Kerr modes with pair hopping on an open chain of three sites

The a are boson annihilation operators, with no limit on the numbers n = a†a. Enclose the lowest eigenvalue E₀ of
  (a) H = −8a₁†a₁ − 8a₂†a₂ − 8a₃†a₃ + 5a₁†²a₁² + 6a₂†²a₂² + 5a₃†²a₃² − (12a₂² + 2a₂†²a₁² + 2a₃†²a₂² + h.c.)
  (b) H = −2a₁†a₁ − 2a₂†a₂ − 2a₃†a₃ + 6a₁†²a₁² + 5a₂†²a₂² + 6a₃†²a₃² − (3a₁² + 3a₂² + 3a₃² + 2a₂†²a₁² + 2a₃†²a₂² + h.c.)
  (c) H = 2a₁†a₁ − 8a₂†a₂ + 2a₃†a₃ + 5a₁†²a₁² + 5a₂†²a₂² + 5a₃†²a₃² − (2a₁² + 12a₂² + 2a₃² + a₂†²a₁² + a₃†²a₂² + h.c.)
  (d) H = −2a₂†a₂ + 7a₁†²a₁² + 5a₂†²a₂² + 7a₃†²a₃² − (2a₁² + 6a₂² + 2a₃² + 2a₂†²a₁² + 2a₃†²a₂² + h.c.)

Bounds are rounded outwards (lower ones down, upper ones up). Percentages come from the rounded numbers as printed.

(a) With |A|² = A†A, put each term that changes the n's into a square:
  (1/3)|3a₁² − 2a₂²|² = 3a₁†²a₁² + (4/3)a₂†²a₂² − (2a₂†²a₁² + h.c.)
  (2/15)|3a₂² − 5a₃²|² = (6/5)a₂†²a₂² + (10/3)a₃†²a₃² − (2a₃†²a₂² + h.c.)
  (2/3)|−9 + 2a₂²|² = 54 + (8/3)a₂†²a₂² − (12a₂² + h.c.)
Since a†²a² = n(n − 1), what is left is −54 and a function of each whole number n:
  2n₁(n₁ − 1) − 8n₁ ≥ −12, at n₁ = 2
  (4/5)n₂(n₂ − 1) − 8n₂ ≥ −24, at n₂ = 5
  (5/3)n₃(n₃ − 1) − 8n₃ ≥ −14, at n₃ = 3
The squares are nonnegative, so adding all this gives E₀ ≥ −104.

For an upper bound, take coherent states with α = (1.5, 2, 1.5), which replace each a and a† by its α. Then ⟨H⟩ = −8·2.25 − 8·4 − 8·2.25 + 5·5.0625 + 6·16 + 5·5.0625 − 24·4 − 4·9 − 4·9 = −89.375.

Hence −104 ≤ E₀ ≤ −89.375, a gap of 16% of the trial energy's depth below the vacuum (at 0).

(b) Take
  (1/3)|3a₁² − 2a₂²|² = 3a₁†²a₁² + (4/3)a₂†²a₂² − (2a₂†²a₁² + h.c.)
  (1/3)|2a₂² − 3a₃²|² = (4/3)a₂†²a₂² + 3a₃†²a₃² − (2a₃†²a₂² + h.c.)
  (1/2)|−3 + 2a₁²|² = 9/2 + 2a₁†²a₁² − (3a₁² + h.c.)
  (1/5)|−5 + 3a₂²|² = 5 + (9/5)a₂†²a₂² − (3a₂² + h.c.)
  (1/2)|−3 + 2a₃²|² = 9/2 + 2a₃†²a₃² − (3a₃² + h.c.)
What is left is −14 and
  n₁(n₁ − 1) − 2n₁ ≥ −2, at n₁ = 1
  (8/15)n₂(n₂ − 1) − 2n₂ ≥ −44/15, at n₂ = 2
  n₃(n₃ − 1) − 2n₃ ≥ −2, at n₃ = 1
So E₀ ≥ −314/15 ≥ −20.9334.

For an upper bound, take coherent states with α = (1.2, 1.4, 1.2). Then ⟨H⟩ = −2·1.44 − 2·1.96 − 2·1.44 + 6·2.0736 + 5·3.8416 + 6·2.0736 − 6·1.44 − 6·1.96 − 6·1.44 − 4·2.8224 − 4·2.8224 = −17.208.

Hence −20.9334 ≤ E₀ ≤ −17.208, a gap of 22% of the trial energy's depth below the vacuum (at 0). Numerically (uncertified) E₀ ≈ −18.6052, so the lower bound has 62% of the slack.

(c) Take
  (1/3)|3a₁² − a₂²|² = 3a₁†²a₁² + (1/3)a₂†²a₂² − (a₂†²a₁² + h.c.)
  (1/3)|a₂² − 3a₃²|² = (1/3)a₂†²a₂² + 3a₃†²a₃² − (a₃†²a₂² + h.c.)
  2|−1 + a₁²|² = 2 + 2a₁†²a₁² − (2a₁² + h.c.)
  (4/11)|−11 + 3a₂²|² = 44 + (36/11)a₂†²a₂² − (12a₂² + h.c.)
  2|−1 + a₃²|² = 2 + 2a₃†²a₃² − (2a₃² + h.c.)
What is left is −48 and
  2n₁ ≥ 0, at n₁ = 0
  (35/33)n₂(n₂ − 1) − 8n₂ ≥ −212/11, at n₂ = 4
  2n₃ ≥ 0, at n₃ = 0
So E₀ ≥ −740/11 ≥ −67.2728.

For an upper bound, take coherent states with α = (1, 2, 1). Then ⟨H⟩ = 2 − 8·4 + 2 + 5 + 5·16 + 5 − 4 − 24·4 − 4 − 2·4 − 2·4 = −58.

Hence −67.2728 ≤ E₀ ≤ −58, a gap of 16% of the trial energy's depth below the vacuum (at 0).

(d) Take
  |2a₁² − a₂²|² = 4a₁†²a₁² + a₂†²a₂² − (2a₂†²a₁² + h.c.)
  (1/18)|4a₂² − 9a₃²|² = (8/9)a₂†²a₂² + (9/2)a₃†²a₃² − (2a₃†²a₂² + h.c.)
  (1/3)|−2 + 3a₁²|² = 4/3 + 3a₁†²a₁² − (2a₁² + h.c.)
  (1/6)|−9 + 4a₂²|² = 27/2 + (8/3)a₂†²a₂² − (6a₂² + h.c.)
  (1/10)|−4 + 5a₃²|² = 8/5 + (5/2)a₃†²a₃² − (2a₃² + h.c.)
What is left is −493/30 and
  nothing on site 1
  (4/9)n₂(n₂ − 1) − 2n₂ ≥ −10/3, at n₂ = 3
  nothing on site 3
So E₀ ≥ −593/30 ≥ −19.7667.

For an upper bound, take coherent states with α = (1, 1.5, 1). Then ⟨H⟩ = −2·2.25 + 7 + 5·5.0625 + 7 − 4 − 12·2.25 − 4 − 4·2.25 − 4·2.25 = −18.1875.

Hence −19.7667 ≤ E₀ ≤ −18.1875, a gap of 8.7% of the trial energy's depth below the vacuum (at 0). Numerically E₀ ≈ −18.4742, so the lower bound has 82% of the slack.